Spectral gap of wires joined as a pentagonal prism

The wires are AE, AF, BG, CH, EJ, FJ, GH, HI of length 2; AB, BC, CD, DE, DI, FG, IJ of length 3. The Hamiltonian is −d²/dx², with ψ continuous and outgoing slopes that add up to zero at each vertex, so λ₁ = 0. Bound the gap λ₂. How far does it rise when two vertices are merged?

Bounds are rounded outwards (lower ones down, upper ones up). Percentages and ratios come from the printed bounds.

No single cut disconnects the graph, so rearrangement compares it with a ring of the same length 37: λ₂ ≥ 4π²/1369 ≥ 0.0288.

From above, take ψ linear on each wire, with A = −12, B = 0, C = 12, D = 9, E = −8, F = −12, G = 0, H = 9, I = 7, J = −9.

wire | ℓ | ∫ψ′² | ∫ψ | ∫ψ²
AB | 3 | 48 | −18 | 144
AE | 2 | 8 | −20 | 608/3
AF | 2 | 0 | −24 | 288
BC | 3 | 48 | 18 | 144
BG | 2 | 0 | 0 | 0
CD | 3 | 3 | 63/2 | 333
CH | 2 | 9/2 | 21 | 222
DE | 3 | 289/3 | 3/2 | 73
DI | 3 | 4/3 | 24 | 193
EJ | 2 | 1/2 | −17 | 434/3
FG | 3 | 48 | −18 | 144
FJ | 2 | 9/2 | −21 | 222
GH | 2 | 81/2 | 9 | 54
HI | 2 | 2 | 16 | 386/3
IJ | 3 | 256/3 | −3 | 67
all | 37 | 390 | 0 | 2360

Its mean is zero, so λ₂ ≤ 390/2360 = 39/236 ≤ 0.1653.

On all such functions, ∫ψ′² − 0.15∫ψ² has the diagonal (0.9833, 0.7667, 0.7667, 0.55, 0.9833, 0.9833, 0.9833, 1.2, 0.7667, 0.9833) and the off-diagonals −0.55 for ℓ = 2 and −0.4083 for ℓ = 3. Of its pivots 0.983, 0.597, 0.487, 0.208, −0.860, 1.17, 1.23, 1.21, 0.339, 0.269, one is negative, so these functions' gap exceeds 0.15. The rest of a general ψ vanishes at the vertices, adds its energy without a cross term, and costs at least π²/9. By Cauchy–Schwarz, 1/λ₂ ≤ 1/0.15 + 9/π², so λ₂ ≥ 0.1319. Dividing the wires into equal elements, the same two arguments give:

length | nodes | lower | upper | width/upper | time
1 | 32 | 0.1523 | 0.1548 | 1.6% | 2 ms
1/2 | 69 | 0.15268 | 0.15328 | 0.39% | 6 ms
1/4 | 143 | 0.15276 | 0.15291 | 0.098% | 20 ms
1/8 | 291 | 0.152781 | 0.152819 | 0.025% | 70 ms

On a wire of length ℓ, a solution of energy k² is fixed by its end values, which allows an exact count. The number of levels below k² is Σ⌊kℓ/π⌋ plus the number of negative Gaussian pivots of the vertex matrix with diagonal Σ cot kℓ and off-diagonals −1/sin kℓ.

Here every kℓ is below π, so only the pivots count.

k | pivots, A to J | count
0.39088 | 2.44, 1.37, 0.986, 0.069, −37.9, 2.19, 2.14, 2.67, 0.188, 0.00014 | 1
0.39089 | 2.44, 1.37, 0.986, 0.069, −38.1, 2.19, 2.14, 2.67, 0.187, −0.00086 | 2

The count alone gives 0.1527871 ≤ λ₂ ≤ 0.1527950, and its lower bound is 5.3 times the first one.

Merging is one constraint, so the new gap lies between λ₂ and λ₃. The same count gives λ₃ ≤ 0.1617, and is repeated for eight of the 45 pairs, starting where the trial ψ differs most.

merged | trial ψ at its vertices | new λ₂ ≥ | new λ₂ ≤ | change of midpoint
A with C | −12, 12 | 0.16070 | 0.16071 | +5.2%
F with H | −12, 9 | 0.16076 | 0.16077 | +5.2%
D with E | 9, −8 | 0.16159 | 0.16160 | +5.8%
B with C | 0, 12 | 0.15987 | 0.15988 | +4.6%
B with J | 0, −9 | 0.15318 | 0.15319 | +0.26%
B with I | 0, 7 | 0.15443 | 0.15444 | +1.1%
C with D | 12, 9 | 0.15279 | 0.15280 | unresolved
A with F | −12, −12 | 0.15280 | 0.15281 | +0.009%

Among these, the largest rise is 5.8%, for D with E.